Frustrating spins 1/2 on a pentagonal bipyramid

All 7 sites have spin s = 1/2. H = Σ J Sᵢ·Sⱼ over 15 bonds:
J = 2 on 1–6, 1–7, 2–6, 2–7, 3–6, 3–7, 4–6, 4–7, 5–6, 5–7
J = −1 on 3–4, 4–5
J = x on 1–2, 1–5, 2–3
As x rises from 0, bound the first point x* at which the ground state's total spin changes.

Bounds are rounded outwards (lower ones down, upper ones up), and the intercepts and slopes of the states' lines are rounded up. Percentages come from the printed bounds.

Write H = A + xB. For x ≤ 0, Lieb–Mattis applies to the sublattices {1…5} and {6,7}, of spins 5×1/2 = 5/2 and 2×1/2 = 1, so S = 3/2. Let E be the lowest energy with S = 3/2, and F that of the other 3 sectors. Certified diagonalization (<0.1 s) gives, at x = 0:
S | multiplets | energy ≥ | slope ⟨B⟩ ≤
1/2 | 14 | −5.501 | −0.750
3/2 | 14 | −7.501 | 0.751
5/2 | 6 | −2.501 | 0.751
7/2 | 1 | 4.499 | 0.751

Split B into solvable pieces, with S(…) summing spins:
  0.5 S₁·S(2,5) ≥ −0.5×(1/2)×(1 + 1) = −0.5; likewise S₂·S(1,3)
  0.5 S₁·S₅ ≥ −0.5×(1/2)×(1/2 + 1) = −0.375; likewise S₂·S₃
Pairs in several pieces get their full J: 2×0.5 = 1 on 1–2, 1–5 (and pairs equivalent by symmetry). So B ≥ −2×0.5 − 2×0.375 = −1.75. By Weyl, F ≥ −5.501 − 1.75x while E's state at x = 0 gives E ≤ −7.499 + 0.751x, so x* ≥ 1.998/2.501 ≥ 0.798.

E and F are concave, so they lie above their chords and below their states' lines ⟨A⟩ + x⟨B⟩. The spin holds while one of E's lines is under F's chords, and has changed once one of F's lines is under E's chords. A coarse scan first finds the spin changed at x = 1.5, so start there.
x = 1.5: E ≥ −6.376 with line −7.499 + 0.751x, and F ≥ −6.876 (S = 1/2) with line −5.449 − 0.949x.
  −7.499 + 0.751x minus F's chord is −1.998 at 0 and 0.5035 at 1.5, so x* ≥ 1.5×1.998/2.5015 ≥ 1.1980.
  −5.449 − 0.949x minus E's chord is 2.052 at 0 and −0.4965 at 1.5, so x* ≤ 1.5×2.052/2.5485 ≤ 1.2078.
x = 1.205: E ≥ −6.5963 with line −7.4999 + 0.7501x, and F ≥ −6.5952 (S = 1/2) with line −5.4541 − 0.9468x.
  [0, 1.205] is safe: at worst, at 1.205, −6.5960 < −6.5952.
  −7.4999 + 0.7501x minus F's chord is −0.0008295 at 1.205 and 0.50125 at 1.5, so x* ≥ 1.205 + 0.295×0.0008295/0.5020795 ≥ 1.2054.
  −5.4541 − 0.9468x minus E's chord is 0.001306 at 1.205 and −0.4983 at 1.5, so x* ≤ 1.205 + 0.295×0.001306/0.499606 ≤ 1.2058.

So 1.2054 ≤ x* ≤ 1.2058. The width is 0.033% of the lower end, and Weyl's bound reached 66% of that end. To first order in x, S = 1/2 would cross at (−5.501 + 7.501)/(0.751 + 0.75) ≈ 1.33. Classical spins start to cant near 1.21. Further diagonalization finds a ground state with S = 1/2 at x = 1.21, 1.5, 2, 3, 5 and 10.